Bound states of a waveguide link with two leads

· · · A ·
· B C D ·
· E · F ·
← G · H I
· · · · ↓

The lettered columns are 2, 2, 2 and 3 wide, and the rows, from the top, 3, 2, 3 and 2 high. Each arrow continues its row or column to infinity. With hard walls, bound the eigenvalues λₙ of −∇² below the continuum.

Bounds are rounded outwards (lower ones down, upper ones up).

The leads are 2 and 3 wide, so the continuum's edge is π²/9 = 1.096623. Cutting off the leads and separating these pieces, with Neumann conditions on all sides that aren't entirely wall, can only lower any level that lies below the edge:

piece | size | hard on | levels/π²
AD | 2×5 | right, top | (1/4)² + (1/10)² = 29/400; too high: (1/4)² + (3/10)² = 61/400
B | 2×2 | left, top | too high: (1/4)² + (1/4)² = 1/8
C | 2×2 | bottom, top | too high: 0 + (1/2)² = 1/4
E, F | 2×3 | left, right | too high: (1/2)² + 0 = 1/4
G | 2×2 | right, bottom | too high: (1/4)² + (1/4)² = 1/8
H | 2×2 | left, bottom | too high: (1/4)² + (1/4)² = 1/8
I | 3×2 | right, top | (1/6)² + (1/4)² = 13/144; too high: (1/2)² + (1/4)² = 5/16

With two values below 1/9, at most two levels lie there. Hard walls around ADFH give 13/50, too high to show binding.

Hersch's method gives each shared border its own number p, and adds p∫ψ² over that border to the energy on one side and −p∫ψ² on the other, which changes nothing in total. Each rectangle then separates into intervals with these Robin coefficients at their ends (∞ at walls, 0 at leads), and the lettered part's energy is at least the lowest rectangle's level. The table gives each interval's two coefficients and its ground state, with rounded constants and coordinates measured within the rectangle, and adds up the exact levels, each rounded down.

cell | x ends: ground state | y ends: ground state | level ≥
A | (∞, ∞): sin(πx/2) | (−1.1, ∞): sinh(1.10(3−y)) | 2.467 − 1.204 = 1.263
B | (∞, −0.6): sinh(0.395x) | (1.1, ∞): sin(1.16(2−y)) | −0.157 + 1.354 = 1.197
C | (0.6, −1.1): cosh(1.11x + 0.61) | (∞, ∞): sin(πy/2) | −1.228 + 2.467 = 1.239
D | (1.1, ∞): sin(1.16(2−x)) | (−0.5, 1.1): sinh(0.425(2−y) + 0.41) | 1.354 − 0.181 = 1.173
E | (∞, ∞): sin(πx/2) | (0, −1.1): cosh(1.10y) | 2.467 − 1.217 = 1.250
F | (∞, ∞): sin(πx/2) | (−1.1, 0.5): cosh(1.10(3−y) + 0.49) | 2.467 − 1.213 = 1.254
G | (0, ∞): cos(πx/4) | (∞, 0): sin(πy/4) | 0.616 + 0.616 = 1.232
H | (∞, −0.6): sinh(0.395x) | (∞, 1.1): sin(1.16y) | −0.157 + 1.354 = 1.197
I | (0.6, ∞): sin(0.749(3−x)) | (0, ∞): cos(πy/4) | 0.560 + 0.616 = 1.176

The lowest is 1.173, which clears the edge.

Cut each lead off. A hard wall at the cut raises the levels. A Robin wall with the coefficient κ = √(t − ε), where t is that lead's threshold, can only lower any level that lies below the energy ε. With ε at the edge, finite elements (Lehmann–Goerisch from below, Ritz from above) bracket the count:

lead kept, in widths | Robin levels ≥ | hard levels ≤ | count | time
0 | 1.382 | 1.976 | 0 | 0.3 s
1/2 | 1.223 | 1.663 | 0 | 0.3 s
3/2 | 1.140 | 1.279 | 0 | 0.5 s

So no level lies below the edge.